Delsarte–Yudin bounds for 100 axes on ℝP⁵ with the Yukawa repulsion exp(−5r)/r

N = 100 undirected axes in ℝ⁶ act as classical particles. Two at an angle θ have the distance r = sin θ. The energy E sums exp(−5r)/r over all 4950 pairs, and E₀ is its minimum.

Bounds are rounded outwards (lower ones down, upper ones up). Gaps come from the printed bounds.

Write exp(−5r)/r as f(t), with t = cos²θ. The zonal polynomials of ℝP⁵ are P₁ = (6t − 1)/5, P₂ = (80t² − 48t + 3)/35, P₃ = (112t³ − 120t² + 30t − 1)/21, P₄ = (2304t⁴ − 3584t³ + 1680t² − 240t + 5)/165, … By the addition theorem, each structure factor S_k = 1 + (1/50) Σ_pairs P_k(t) is a sum of squares. For h = Σ c_k P_k,
E = 5000 c₀ − 50 h(1) + Σ_pairs (f − h) + 50 Σ_(k≥1) c_k S_k,
so E₀ ≥ 5000 c₀ − 50 h(1) if h ≤ f and c₁, c₂, … ≥ 0.

Where should h touch f? The uniform moments are ⟨t^j⟩ = 1/6, 1/16, 1/32, 7/384, … If S₁ to S_m vanished, a particle's 99 partners would have Σ t^j = 100⟨t^j⟩ − 1 = 47/3, 21/4, 17/8, 79/96, … up to j = m. Rule m, the Gauss or Radau quadrature for these sums, puts w partners at each root t of a polynomial. As f's derivatives are nonnegative, its Hermite interpolant there is an h ≤ f. Each has c_k ≥ 0, and proves E₀ ≥ 50 Σ w f. The last column is the rule's own 1 + Σ w P_(m+1)(t), which no real configuration can make negative. All entries are calculated from the unrounded t and w.
m | polynomial | t (w) | f(t) | lower bound | S_(m+1)
1 | 297t − 47 | 0.158 (99) | 0.01110 | 54.9 | −6.3
2 | t(188t − 63) | 0 (52.25), 0.335 (46.75) | 0.006738, 0.02080 | 66.21 | −2.0
3 | 1580t² − 738t + 33 | 0.050 (69.82), 0.417 (29.18) | 0.007848, 0.02878 | 69.398 | 0.84
At m = 4, the rule has a root outside (0, 1). Rule 3 has S₅ = 2.9, S₆ = −0.86, S₇ = 1.7, S₈ = 1.0, S₉ = 1.1.

For an explicit h of degree 3, round the nodes to 0.05, 0.05, 0.4, 0.4 (doubled where h is tangent). Calculated unrounded and shown to 6 decimals, f's divided differences are
order 0: 0.007846, 0.007846, 0.026848, 0.026848
order 1: 0.024254, 0.054291, 0.109024
order 2: 0.08582, 0.156381
order 3: 0.201603
h = 0.007846 + 0.024254(t − 0.05) + 0.08582(t − 0.05)² + 0.201603(t − 0.05)²(t − 0.4)
= 0.006646 + 0.02424t − 0.014982t² + 0.201603t³
= 0.01605 + 0.07571 P₁ + 0.087947 P₂ + 0.037801 P₃.
Here f − h = (t − 0.05)²(t − 0.4)² f⁽⁴⁾(ξ)/24 ≥ 0, h(1) = 0.217508 and E₀ ≥ 69.37.

Rule 3 violates S₆ ≥ 0. Linear programs go further, with h ≤ f proved in interval arithmetic.
degree | k > 3 held at S_k ≈ 0 | nearest shells t (w) with w ≥ 0.01, uncertified | lower bound | next S_k ≤ −0.002 (k ≤ 16) | seconds
6 | 6 | 0 (18.83), 0.077 (52.89), 0.425 (27.28) | 69.562 | – | 0.1

The best of 485 numerical descents has, numerically, 100 inequivalent sites, with t from 0 to 0.546. Its verified energy gives 69.562 ≤ E₀ ≤ 70.106. Random positions average 97.55, so the correlation energy (the amount that the upper bound saves) is 27.44. Relative to the correlation energy, the gap is 55% at degree 1, 14% at 2, 2.6% at 3 and 2.0% at 6.

Of the remaining gap of 0.544, Σ (f − h) supplies 66.0% (all shares are uncertified, and from unrounded values). Here the trial's pairs are assigned to the relaxed optimum's nearest shell in t:
r | partners, relaxed | partners, trial | share of gap
0.758 | 27.3 | 26.02 | 48.0%
0.961 | 52.9 | 40.38 | 15.9%
1.000 | 18.8 | 32.6 | 2.1%
The S_k supply 34.0%. Forbidding P_k at degree 6 adds the last column to the relative gap. A 0 means zero within the solvers' tolerance.
k | c_k | relaxed S_k | trial S_k | share of gap | loss
1 | 0.0775 | 0 | 0.00023 | 0.2% | 120%
2 | 0.0923 | 0 | 0.0023 | 1.9% | 49%
3 | 0.0414 | 0 | 0.019 | 7.2% | 11%
4 | 0 | 1.0 | 1.3 | 0% | 0
5 | 0 | 2.3 | 1.6 | 0% | 0
6 | 0.00441 | 0 | 0.61 | 24.7% | 0.60%

No slack term can exceed the gap, so a ground state has every r ≥ 0.3 (by interval bounds on the last f − h; the trial's least is 0.674) and S₁ ≤ 0.544/(50c₁) ≤ 0.15.